The 4fφ level of LiHe⁴⁺ at R = 3 bohr

An electron in ℝ³ has H = −½Δ − 3/r_A − 2/r_B in atomic units, with A and B fixed 3 apart. In ξ = (r_A+r_B)/3 and η = (r_B−r_A)/3, 4fφ has axial angular momentum m = 3, no node in ξ and no node in η. We enclose the 4fφ eigenvalue E.

Bounds are rounded outwards (lower ones down, upper ones up). Gaps and percentages come from the printed numbers, unless stated otherwise.

At R = 0 the level is the 4f state of charge 5, at −25/32. At large R, 4fφ becomes A's n = 4 parabolic state with n₁ = 0, n₂ = 0, at −9/32.

With E = −(2/9)p², 2r_Ar_B(H−E) splits into
X = −∂(ξ²−1)∂ + 9/(ξ²−1) + p²(ξ²−1) − 15ξ on ξ > 1 and Y = −∂(1−η²)∂ + 9/(1−η²) + p²(1−η²) − 3η on |η| < 1.
Let α be X's lowest eigenvalue, and β Y's lowest. Both grow with p, and they cancel at the p of 4fφ. So any p and λ with α ≥ λ ≥ −β prove E ≥ −(2/9)p², and the reverse inequalities prove the reverse.

For a lower bound take p = 1.76 and λ = −14.5, and put ν = 15/2p = 375/88 and x = 3.52(ξ−1). Expand in Laguerre functions, f = x^(3/2) e^(−x/2) Σ cₖLₖ⁽³⁾(x), whose squared norms go as the binomials C(k+3,3). X is the diagonal 7.04(k+2) − ν(ν−1) − 15, plus D†D with D = x d/dx + x/2 − 287/88, minus 15.84/(x+7.04). D†D is a sum of squares that link neighbouring k. The last term is −9/4 plus more squares, since f²x/(x+7.04) is the minimum of (f−d)² + xd²/7.04 over a second series d with coefficients dₖ. Dropping the squares that reach k ≥ 2 can only lower X + 14.5. It leaves a diagonal tail ≥ 11.5 and this form, exact in the proof and rounded here:
−2.568c₀² + 17.89c₁² + (1.761c₀ + 4c₁)² + 2.25(c₀ − d₀)² + 9(c₁ − d₁)² + 1.278(d₀ − d₁)².
Gaussian elimination, here and below on the exact form, gives the pivots 3.53 (d₀), 1.35 (c₀), 9.32 (d₁), 3.70 (c₁). Each negative one counts an eigenvalue under λ, and with no negative pivot, α ≥ −14.5.

On series Σ (2l+1)uₗPₗ⁽³⁾(η) of associated Legendre functions, Y − 14.5 has the form Σ C(l+3,6)[(2l+1)(l²+l−17.5)uₗ² + 3(l+4)(uₗ−uₗ₊₁)² + 3.0976(l+4)(l+5)(uₗ−uₗ₊₂)²/(2l+3)]. Dropping the squares that reach l ≥ 7 leaves a tail ≥ 38.5 and this symmetric 4×4 band matrix:
l | diagonal | to l+1 | to l+2 | pivot
3 | 1.774 | −21 | −19.27 | 1.77
4 | 488.4 | −168 | −141.9 | 240
5 | 4793 | −756 | – | 3929
6 | 27652 | – | – | 27318
With no negative pivot, β ≥ 14.5 and E ≥ −(2/9)(1.76)² ≥ −0.689.

For an upper bound keep every square, but set the coefficients with k ≥ 2 or l ≥ 7 to zero, which can only raise α and β. At p = 1.74, λ = −14.6 and ν = 125/29, X + 14.6 gives
−2.999c₀² + 15.85c₁² + (1.810c₀ + 4c₁)² + 4(0.8103c₁)² + 2.25(c₀ − d₀)² + 9(c₁ − d₁)² + 1.293(d₀ − d₁)² + 6.466d₁²,
which is about −1.4 at (d₀, c₀, d₁, c₁) = (3, 5, 0, −1), so α < −14.6. Y − 14.6 gives Σ C(l+3,6)[(2l+1)(l²+l−17.6)uₗ² + 3(l+4)(uₗ−uₗ₊₁)² + 3.0276(l+4)(l+5)(uₗ−uₗ₊₂)²/(2l+3)], which is about −7.4 at (u₃, u₄, u₅, u₆) = (15, 1, 0, 0). So β < 14.6 and E < −0.672.

Keeping N Laguerre and L Legendre terms, and tuning p, gives these bounds on E. The spreads are the distances between the two bounds on α, and on β, at the true p.
N | L | α spread | β spread | lower | upper | gap/(−E) | time
0 | 0 | – | – | −1.02 | none | – | 7 ms
2 | 2 | 0.09 | 3 | −0.790 | −0.677 | 17% | 7 ms
2 | 4 | 0.09 | 0.002 | −0.6816 | −0.6785 | 0.46% | 7 ms
3 | 4 | 7×10⁻⁵ | 0.002 | −0.679489 | −0.679410 | 0.012% | 6 ms
3 | 6 | 7×10⁻⁵ | 6×10⁻⁷ | −0.6794133 | −0.6794109 | 0.00035% | 7 ms
4 | 6 | 1×10⁻⁶ | 6×10⁻⁷ | −0.679411762 | −0.679411703 | 8.7×10⁻⁶% | 7 ms
The first row, with no squares, solves 8p + 7.5/p − 56.25/p² = 8.25. With long cuts but one whole group of squares omitted, the bound is −0.787 without p²(1−η²) (16% too low), −0.778 without 3(1−η) (15% too low), −0.737 without D†D (8.5% too low) and −0.710 without the differences of the dₖ (4.5% too low).

Uncertified, the eigenfunctions of X and Y for 4fφ have ⟨ξ⟩ = 2.586, ⟨ξ²⟩ = 7.221, ⟨η⟩ = 0.093 and ⟨η²⟩ = 0.123. So ⟨1/r_A⟩ = (2/3)(2.586 + 0.093)/(7.221 − 0.123) = 0.252, ⟨1/r_B⟩ = (2/3)(2.586 − 0.093)/(7.221 − 0.123) = 0.234. Their unrounded values give ⟨−½Δ⟩ = 0.544 and, by the virial theorem, dE/dR = 0.045.

Changing B's charge at R = 3, cuts that reach a gap of 0.01% before rounding give:
Z_B | p | N | L | E
0 | 1.1 | 3 | 5 | [−0.28126, −0.28124]
0.5 | 1.3 | 3 | 5 | [−0.36757, −0.36756]
1 | 1.4 | 3 | 5 | [−0.46280, −0.46278]
1.5 | 1.6 | 3 | 5 | [−0.56675, −0.56673]
2 | 1.7 | 3 | 5 | [−0.67942, −0.67941]
2.5 | 1.9 | 3 | 5 | [−0.80101, −0.80099]
3 | 2.0 | 3 | 3 | [−0.93185, −0.93184]
The lowest m = 3 level is concave in Z_B, with slope −⟨1/r_B⟩, so the chords beside 2 prove 0.225 ≤ ⟨1/r_B⟩ ≤ 0.244.